Two-orbital bosons with pair exchange on the kagome bilayer at filling 1/2

Each site of the infinite kagome bilayer (one layer directly above the other) holds any number of bosons a and b, with n = n_a + n_b. A site has 4 in-plane bonds and 1 interlayer bond.
H = −Σ_in-plane K_ij − 2 Σ_interlayer K_ij + Σ u_i, with K_ij = a_i†a_j + b_i†b_j + h.c. and u = (25/2)n(n − 1) − (5/2)(a†² + b†²)(a² + b²).
Bound e, the lowest energy per site at mean density ⟨n⟩ = 1/2.

Bounds and percentage ranges are rounded outwards (lower ends down, upper ends up). Gaps and other percentages come from the printed numbers.

Anderson's bound writes H as a sum of overlapping cluster Hamiltonians h, each at least its lowest level. A chemical potential handles the density: replacing u by v = u + n shifts e by 0.5. Each h conserves N = Σ n, so small N can be diagonalized (levels at or near the minimum are rounded down, to certified floors). For the tail of large N, h is bounded by a sum of one-site floors, since ±K_ij ≤ n_i + n_j, and (a†² + b†²)(a² + b²) ≤ n² gives u ≥ −(25/2)n + 10n².
An in-plane bond has h = −K₁₂ + (1/6)(v₁ + v₂). On |b, b⟩, |a, b⟩, |a, a⟩, |b², 0⟩, |ab, 0⟩, |a², 0⟩ (symmetrized) it is [1/3, 0, 0, −2, 0, 0; 0, 1/3, 0, 0, −2, 0; 0, 0, 1/3, 0, 0, −2; −2, 0, 0, 11/3, 0, −5/6; 0, −2, 0, 0, 9/2, 0; 0, 0, −2, −5/6, 0, 11/3]. For N = 0…2 the lowest levels are 0, −0.8334, −0.775. For whole n the floor is (5/3)n² − (35/12)n ≥ 2n − 3.25 on each end, so h ≥ 2N − 6.5, which is at least −0.5 from N = 3 on.
An interlayer bond has 2 times the h of an in-plane bond.
So e ≥ −0.5 + 2 × (−0.8334) + 1/2 × (−1.6668) ≥ −3.001.

For the star of bonds around a site, let h be 0.54u + 1.23n at the centre, plus the mean of 0.31u + 0.94n − 2K over its 4 in-plane neighbours, plus 0.15u + 0.48n − K for its interlayer neighbour. For N = 0…6 the lowest levels are 0, −0.695, −0.962, −0.9705, −0.821, −0.446, 0.235, and none is below 1.301 from there to N = 10. For whole n the floor is 5.4n² − 8.52n ≥ 2n − 5.12 on the centre, 0.775n² − 1.23375n ≥ 2n − 3.3675 on each of 4 tips and 1.5n² − 2.395n ≥ 2n − 2.895 on one tip, so h ≥ 2N − 21.485, which is at least 0.515 from N = 11 on. The stars add up to H with u replaced by u + 2.65n, so e ≥ −1.325 − 0.9705 ≥ −2.296.

Trial states bound e from above. The best Gutzwiller product of one-site states that was found has probabilities P(0), P(1), … ≈ 0.522, 0.457, 0.021, <0.001, … with a condensate amplitude of 0.63. From its unrounded amplitudes, on-site energy 0.3974 and hopping −2.371 give e ≤ −1.973. Products of clusters of 2 sites, holding all the interlayer bonds, give −2.015.

In the table, a cluster's bonds first have equal weights within a class, each with its share of its ends. Then each u, n and bond gets its own weight. The chemical potential is optimized for every entry. Sectors up to the listed N (lower for a row's smaller clusters) are certified one by one, on symmetric states, which hold the lowest level by Perron–Frobenius. A star's rim is the bonds among its tips. Gaps from the reweighted bounds to −2.015 are relative to T = 2.39, the size of the hopping energy in the cluster product.
clusters | sites | N ≤ | states in the largest sector | e ≥ (equal) | e ≥ (reweighted) | gap | seconds
bonds | 2, 2 | 18 | 670 | −3.001 | −3.001 | 41% | 1
pairs of adjacent bonds of one class + interlayer bonds | 3, 2 | 5 | 136 | −2.686 | −2.622 | 25% | 0.2
triangles + interlayer bonds | 3, 2 | 5 | 52 | −2.667 | −2.594 | 24% | 0.1
4-rings | 4 | 6 | 444 | −2.541 | −2.541 | 22% | 0.1
stars | 6 | 11 | 49918 | −2.297 | −2.296 | 12% | 19
stars with their rims | 6 | 11 | 107232 | −2.349 | −2.296 | 12% | 62

For the stars, leaving the weights of n or of u unoptimized gives −2.296 or −2.297. With all weights free, also making equivalent sites agree on every P(n) up to n = 4 adds nothing visible. At the reweighted optimum (−2.296) the 6-site cluster has N = 3, and P(n) ≈ 0.518, 0.464, 0.018, <0.001, … on a site of degree 5, against 0.520, 0.460, 0.020, <0.001, … in the cluster product. Thus −2.296 ≤ e ≤ −2.015, and the Gutzwiller bound is too high by 1.7% to 14% of T.

With the hopping scaled by s, using reweighted 4-rings:
s | e ≥ | Gutzwiller e ≤
1/4 | −0.584 | −0.405
1/2 | −1.209 | −0.874
3/4 | −1.864 | −1.400
5/4 | −3.234 | −2.582
3/2 | −3.938 | −3.217
2 | −5.370 | −4.542
As e is concave in s, the true hopping energy at s = 1 is at least (−5.37 + 2.015)/1 = −3.355 and at most (−2.015 + 0.584)/0.75 = −1.908.